The best order of 6 unequal ions in a linear harmonic trap

6 classical particles move on the x axis: 5 of kind A (charge q = 4, trap energy 2x²) and 1 of kind B (charge q = 9, trap energy 4.5x²). A pair at distance r adds qq′/r. Find the order in the ground state, and enclose its energy E₀.

Bounds, including the cost of other orders, are rounded outwards (lower ones down, upper ones up), and the closest rival's energy down and its slack up. Percentages come from the printed bounds.

Clusters first. Write each trap energy as kx²/2. The k total 29, so Lagrange's identity bounds the trap energy below by Σ_pairs kk′r²/58, and each pair can be minimized alone.
pair | number | energy | best r | minimum
AA | 10 | (8/29)r² + 16/r | 3.072 | 7.8117
AB | 5 | (18/29)r² + 36/r | 3.072 | 17.5763
So E₀ ≥ 165.99. The sum of a triple's three such pair energies has the minimum (certified as below) AAA 26.147 (×10), ABA 46.616 (×10). Each pair lies in 4 triples, and dividing the total by 4 gives E₀ ≥ 181.90. The 15 clusters of 4, divided by 6, give 195.69. The 6 clusters of 5, divided by 4, give 206.06.

In a fixed order each pair energy is convex in x′ − x, so it lies above its tangent at trial positions, a constant force qq′/r². The particles then decouple. With G the net force on one from the others, minimizing kx²/2 − Gx gives E ≥ E_trial − Σ (kx − G)²/(2k) for that whole order. Take AAABAA at −3.6, −2.2, −1, 0.5, 2.1, 3.5. For each later particle, a row gives the distance, the pair energy and the force on that particle.
A₁ | 1.4, 11.429, 8.163 | 2.6, 6.154, 2.367 | 4.1, 8.78, 2.142 | 5.7, 2.807, 0.492 | 7.1, 2.254, 0.317
A₂ | 1.2, 13.333, 11.111 | 2.7, 13.333, 4.938 | 4.3, 3.721, 0.865 | 5.7, 2.807, 0.492
A₃ | 1.5, 24, 16 | 3.1, 5.161, 1.665 | 4.5, 3.556, 0.79
B₄ | 1.6, 22.5, 14.063 | 3, 12, 4
A₅ | 1.4, 11.429, 8.163
particle | G | kx | slack
A₁ | −13.481 | −14.4 | 0.106
A₂ | −9.243 | −8.8 | 0.0245
A₃ | −4.977 | −4 | 0.119
B₄ | 5.017 | 4.5 | 0.0148
A₅ | 8.922 | 8.4 | 0.0341
A₆ | 13.762 | 14 | 0.00708
The rows' pair energies sum to 31.424 + 33.194 + 32.717 + 34.5 + 11.429, and the trap adds 72.045. The minimum for AAABAA is therefore in [215.00, 215.31].

trial for AAABAA | lower | upper | gap/E₀
equal spacing 1.4 from −3.6, matched to the equilibrium | 202 | 217 | 7.0%
equilibrium rounded to 0.1 | 215.00 | 215.31 | 0.14%
equilibrium rounded to 0.01 | 215.262 | 215.273 | 0.0051%
equilibrium rounded to 0.001 | 215.271626 | 215.271705 | 3.7×10⁻⁵%
Measured from the final upper bound, the cluster bounds leave 23%, 16%, 9.1% and 4.3%.

The closest rival, AAAABA, taken at −3.59, −2.25, −1.09, 0.03, 1.55, 3.4, has the unbalanced forces −0.022, −0.052, 0.097, −0.057, 0.134, −0.05, so it can't go below its energy less its slack, 216.756 − 0.004 = 216.752. Certifying all 3 orders (up to reflection) at their equilibria, in interval arithmetic, took under 0.01 s.
rank | order | spacings | E, at least
1 | AAABAA | 1.35, 1.19, 1.53, 1.61, 1.38 | 215.271697
2 | AAAABA | 1.34, 1.16, 1.12, 1.52, 1.85 | 216.75
3 | AAAAAB | 1.33, 1.15, 1.09, 1.11, 1.59 | 220.23
The first equilibrium's energy is at most 215.271698. So 215.271697 ≤ E₀ ≤ 215.271698, and the ground state is AAABAA. Any inequivalent order costs at least 1.4 more, about 0.65% of E₀.